Bottom of the lowest band, from local energies, in an orthorhombic lattice with space group Pba2

A particle in the infinite continuum has H = −∇² + V, where

V = 0.4 C₁ − 0.6 C₂ + 0.8 C₃ − 0.4 C₄
C₁ = cos z
C₂ = sin z
C₃ = cos x cos y sin z
C₄ = sin x sin 2y

The coordinates are the phases bᵢ·r of the cell's reciprocal basis, so ∇² = ∂x² + 0.75∂y² + 1.25∂z², with energies in units of ħ²b₁²/2m. Reciprocal vectors G = (h, j, l) have integer entries, and |G|² = h² + 0.75j² + 1.25l². Bound the least energy E₀, which is measured from V's mean.

Bounds are rounded outwards (lower ones down, upper ones up). Percentages come from the printed numbers.

Term by term V ≥ −(0.4×1 + 0.6×1 + 0.8×1 + 0.4×1) = −2.2, and subdividing the cell proves V ≥ v = −1.46. To improve on E₀ ≥ −1.46, write H = (∇ + ∇S)†·(∇ + ∇S) + ε, with S real and periodic. Here ε = V + ∇²S − |∇S|² is the local energy of exp(−S). The first term is nonnegative and annihilates exp(−S), so min ε ≤ E₀ ≤ max ε (Barta).

Build S from C₁, C₂, C₃ and C₄. Each symmetrized wave C below has −∇²C = tC, so its coefficient in ∇Cᵢ·∇Cⱼ is that in CᵢCⱼ times (tᵢ + tⱼ − t)/2.

wave | t | size at most
C₁ | 1.25 | 1
C₂ | 1.25 | 1
C₃ | 3 | 1
C₄ | 4 | 1
C₅ = cos x cos y | 1.75 | 1
C₆ = cos 2y | 3 | 1
C₇ = cos 2x | 4 | 1
C₈ = cos 2z | 5 | 1
C₉ = sin 2z | 5 | 1
C₁₀ = sin x sin 2y cos z | 5.25 | 1
C₁₁ = sin x sin 2y sin z | 5.25 | 1
C₁₂ = sin 2x sin y sin z | 6 | 1
C₁₃ = cos x cos y cos 2z | 6.75 | 1
C₁₄ = cos x cos y sin 2z | 6.75 | 1
C₁₅ = cos 2x cos 2y | 7 | 1
C₁₆ = cos 2y cos 2z | 8 | 1
C₁₇ = cos 2x cos 2z | 9 | 1
C₁₈ = sin 2x sin 3y sin z | 12 | 1
C₁₉ = cos 2x cos 2y cos 2z | 12 | 1
C₂₀ = cos 4y | 12 | 1
C₂₁ = cos 2x cos 4y | 16 | 1

C₁² = 1/2 + (1/2) C₈, so |∇C₁|² = 5/8 − (5/8) C₈
C₁C₂ = (1/2) C₉, so ∇C₁·∇C₂ = −(5/8) C₉
C₁C₃ = (1/2) C₁₄, so ∇C₁·∇C₃ = −(5/8) C₁₄
C₁C₄ = C₁₀, so ∇C₁·∇C₄ = 0
C₂² = 1/2 − (1/2) C₈, so |∇C₂|² = 5/8 + (5/8) C₈
C₂C₃ = (1/2) C₅ − (1/2) C₁₃, so ∇C₂·∇C₃ = (5/8) C₅ + (5/8) C₁₃
C₂C₄ = C₁₁, so ∇C₂·∇C₄ = 0
C₃² = 1/8 + (1/8) C₆ + (1/8) C₇ − (1/8) C₈ + (1/8) C₁₅ − (1/8) C₁₆ − (1/8) C₁₇ − (1/8) C₁₉, so |∇C₃|² = 3/8 + (3/16) C₆ + (1/8) C₇ − (1/16) C₈ − (1/16) C₁₅ + (1/8) C₁₆ + (3/16) C₁₇ + (3/8) C₁₉
C₃C₄ = (1/4) C₁₂ + (1/4) C₁₈, so ∇C₃·∇C₄ = (1/8) C₁₂ − (5/8) C₁₈
C₄² = 1/4 − (1/4) C₇ − (1/4) C₂₀ + (1/4) C₂₁, so |∇C₄|² = 1 − (1/2) C₇ + (1/2) C₂₀ − C₂₁

For S = s₁C₁ + s₂C₂ + s₃C₃ + s₄C₄, ε has mean −0.625 s₁² − 0.625 s₂² − 0.375 s₃² − s₄², and its terms include C₁ times 0.4 − 1.25 s₁, C₂ times −0.6 − 1.25 s₂, C₃ times 0.8 − 3 s₃ and C₄ times −0.4 − 4 s₄.

The coefficients 0.32, −0.48, 4/15 and −0.1 would make ∇²S cancel V. Tuned for a term-by-term estimate, S = 0.26 C₁ − 0.27 C₂ + 0.26 C₃ − 0.1 C₄ gives
ε = −0.1231625 + 0.075 C₁ − 0.2625 C₂ + 0.02 C₃ + 0.08775 C₅ − 0.012675 C₆ − 0.00345 C₇ + 0.0009125 C₈ − 0.08775 C₉ + 0.0065 C₁₂ + 0.08775 C₁₃ + 0.0845 C₁₄ + 0.004225 C₁₅ − 0.00845 C₁₆ − 0.012675 C₁₇ − 0.0325 C₁₈ − 0.02535 C₁₉ − 0.005 C₂₀ + 0.01 C₂₁.
The waves add up to at most 0.8270 in size, so E₀ ≥ −0.951.

Tuned for the true minimum, S = 0.21 C₁ − 0.24 C₂ + 0.26 C₃ − 0.095 C₄ gives
ε = −0.0979375 + 0.1375 C₁ − 0.3 C₂ + 0.02 C₃ − 0.02 C₄ + 0.078 C₅ − 0.012675 C₆ − 0.0039375 C₇ − 0.0042125 C₈ − 0.063 C₉ + 0.006175 C₁₂ + 0.078 C₁₃ + 0.06825 C₁₄ + 0.004225 C₁₅ − 0.00845 C₁₆ − 0.012675 C₁₇ − 0.030875 C₁₈ − 0.02535 C₁₉ − 0.0045125 C₂₀ + 0.009025 C₂₁.
At (0, π, π), ε ≈ −0.450, and subdivision proves −0.453 ≤ ε ≤ 0.35 everywhere.

Since min ε is concave in S, it can be maximized numerically, and then proved by subdivision. The listed waves join S in order of their terms' sizes in the last ε above. The shortfall is measured from the upper end of −0.2258 ≤ E₀ ≤ −0.2257, which Ritz's method and a Schur complement give in 449 fully symmetric functions (the ground state is positive, so it has that symmetry).

waves in S | rounded coefficients of C₁, C₂, C₃, C₄ | E₀ ≥ | relative shortfall | time
C₁, C₂, C₃ and C₄ | 0.21, −0.24, 0.26, −0.095 | −0.452 | 100% | 0.1 s
+ C₅, C₁₃ | 0.20, −0.34, 0.21, −0.094 | −0.352 | 56% | 0.2 s
+ C₉, C₁₄, C₁₈ | 0.25, −0.38, 0.24, −0.096 | −0.311 | 38% | 0.3 s
+ C₆, C₁₆, C₁₇, C₁₉, C₂₁ | 0.26, −0.39, 0.25, −0.098 | −0.289 | 28% | 0.8 s
+ C₇, C₈, C₁₀, C₁₁, C₁₂, C₁₅, C₂₀ | 0.26, −0.40, 0.25, −0.098 | −0.262 | 16% | 5.6 s
+ 21 more from the previous row's ε | 0.28, −0.45, 0.25, −0.099 | −0.238 | 5.4% | 1.4 s

Second-order perturbation theory gives −0.4²×(1/2)/1.25 − 0.6²×(1/2)/1.25 − 0.8²×(1/8)/3 − 0.4²×(1/4)/4 ≈ −0.2447, which is provably too low, by about 8.4% of |E₀|.

Scale V by λ, and compare the first row's bound and relative shortfall with those of the Schur complement on the 9 functions of least t, which lowers λV among the rest to a floor proved afresh for each λ. Barta's bounds use the unrounded coefficients.

λ | E₀ at most | floor of λV | rounded coefficients in S | Barta | Schur
0.25 | −0.0152008 | −0.365 | 0.074, −0.098, 0.070, −0.026 | −0.0445 (193%) | −0.0152034 (0.017%)
1 | −0.2257 | −1.46 | 0.21, −0.24, 0.26, −0.095 | −0.452 (100%) | −0.2281 (1.1%)
4 | −2.38 | −5.83 | 0.46, −0.48, 0.76, −0.27 | −3.16 (33%) | −3.15 (32%)
16 | −15.8 | −23.4 | 0.90, −0.91, 1.8, −0.65 | −17.1 (8.2%) | −23.8 (51%)

Barta's bound is the higher only at λ = 16.